Casimir bounds for spins 1/2 on a 12-site fragment of the square lattice

All 12 sites have spin s = 1/2. H = Σ J Sᵢ·Sⱼ over 16 bonds:
J = 1 on 1–2, 1–4, 2–5, 3–4, 3–7, 4–5, 4–8, 5–6, 5–9, 6–10, 7–8, 8–9, 8–11, 9–10, 9–12, 11–12
Bound E₀, the lowest of its 4096 energies, by splitting H into solvable pieces.

Bounds are rounded outwards (lower ones down, upper ones up). Gaps, the slack and its shares come from the printed numbers.

If H is a sum of pieces, E₀ is at least the sum of their lowest eigenvalues. S(A) sums the spins on the sites A, so S(A)² = Σ s(s+1) + 2Σ Sᵢ·Sⱼ. Two such spins of sizes a and b, coupled to c (written a ⊗ b → c), have S(A)·S(B) = [c(c+1) − a(a+1) − b(b+1)]/2. Images are under the 8 symmetries generated by (1 2)(3 6)(4 5)(7 10)(8 9)(11 12) and (1 3)(2 7)(5 8)(6 11)(10 12).

Minimizing each bond, E₀ ≥ −16×(1/2)×(1/2 + 1) = −12. That would need S₄·S(1,3,5,8) = −4×0.75 = −3, below its minimum −1.5.

A star is a site with some of its neighbours. A linear program shares the couplings among stars:
  0.5 S₄·S(1,3,5,8) ≥ −0.5×(1/2)×(2 + 1) = −0.75; likewise S₅·S(2,4,6,9), S₈·S(4,7,9,11) and S₉·S(5,8,10,12)
  0.5 S₁·S(2,4) ≥ −0.5×(1/2)×(1 + 1) = −0.5 [8 images]
Pairs in several pieces get their full J: 2×0.5 = 1 on 1–2, 1–4, 4–5 (and pairs equivalent by symmetry). So E₀ ≥ −4×0.75 − 8×0.5 = −7. Bicliques such as S(1,5)·S(2,4) gain nothing.

Any state's mean energy bounds E₀ from above. A collinear state with 2, 4, 6, 7, 9, 11 down satisfies every bond and gives −16×0.25 = −4. In a coupled state Sᵢ acts as gᵢS(A) (projection theorem), with g = 1 at first. Joining A to B adds the energy K times the product S(A)·S(B), where K = Σ J gᵢgⱼ over the bonds between them:
  Align S(4,7) to 1: g = 1/2.
  Align S(5,10) to 1: g = 1/2.
  Align S(9,11) to 1: g = 1/2.
  S₃ with S(4,7), 1/2 ⊗ 1 → 1/2: product (0.75 − 0.75 − 2)/2 = −1, K = 2×1×(1/2) = 1, energy −1; g scales by (0.75 − 1)/0.75 = −1/3 and 4/3.
  S(5,10) with S₆, 1 ⊗ 1/2 → 1/2: product (0.75 − 2 − 0.75)/2 = −1, K = 2×1×(1/2) = 1, energy −1; g scales by (2 − 1)/0.75 = 4/3 and −1/3.
  S₁ with S(5,6,10), 1/2 ⊗ 1/2 → 1: product (2 − 0.75 − 0.75)/2 = 0.25, K = 0, energy 0; g scales by 1/2 and 1/2.
  S(9,11) with S₁₂, 1 ⊗ 1/2 → 1/2: product (0.75 − 2 − 0.75)/2 = −1, K = 2×1×(1/2) = 1, energy −1; g scales by (2 − 1)/0.75 = 4/3 and −1/3.
  S(1,5,6,10) with S₂, 1 ⊗ 1/2 → 1/2: product (0.75 − 2 − 0.75)/2 = −1, K = 1×(1/2) + 1×(1/3) = 5/6, energy −5/6; g scales by (2 − 1)/0.75 = 4/3 and −1/3.
  S(3,4,7) with S(9,11,12), 1/2 ⊗ 1/2 → 1: product (2 − 0.75 − 0.75)/2 = 0.25, K = 0, energy 0; g scales by 1/2 and 1/2.
  S(1,2,5,6,10) with S₈, 1/2 ⊗ 1/2 → 1: product (2 − 0.75 − 0.75)/2 = 0.25, K = 0, energy 0; g scales by 1/2 and 1/2.
  S(1,2,5,6,8,10) with S(3,4,7,9,11,12), 1 ⊗ 1 → 0: product (0 − 2 − 2)/2 = −2, K = 1×(1/3)×(1/3) + 3×1×(2/9)×(1/3) + 4×1×(1/3)×(1/2) = 1, energy −2.
So E₀ ≤ −3×1 − 5/6 − 2 = −35/6, with S = 0.

method | certified E₀ | relative gap to −6.4241
16 bonds | ≥ −12.0000 | 87%
+ 52 stars | ≥ −7.0000 | 9.0%
+ 5 bicliques | ≥ −7.0000 | 9.0%
+ mixtures of S(A)², S(B)², S(A)·S(B) on pairs, ≤ 6 connected sites, stars or bicliques (<0.1 s) | ≥ −7.0000 | 9.0%
SDP, ⟨O†O⟩ ≥ 0 for O linear in the spins (12 moments, <0.1 s) | ≥ −12.0001 | 87%
SDP, O quadratic (224 moments, 0.2 s) | ≥ −6.4552 | 0.48%
collinear | ≤ −4.0000 | 38%
coupled | ≤ −5.8333 | 9.2%
diagonalization (blocks ≤ 297, <0.1 s) | −6.4242 to −6.4241 | 0

Uncertified ⟨Sᵢ·Sⱼ⟩, averaged over images, in the ground state (coupled state in brackets): −0.579 (−0.500) on 1–2, −0.345 (−0.359) on 1–4, −0.336 (−0.241) on 4–5. The last split's slack, −6.4241 + 7 = 0.5759, divides among its pieces by how far their means in that state (from unrounded correlations) exceed their minima:
piece | mean | minimum | share with images
0.5 S₁·S(2,4) | −0.462 | −0.5 | 53%
0.5 S₄·S(1,3,5,8) | −0.682 | −0.75 | 47%

Diagonalization finds S = 0 for the ground state. It puts other total spins, led by 1, above −5.8720, so at least 0.5521 higher.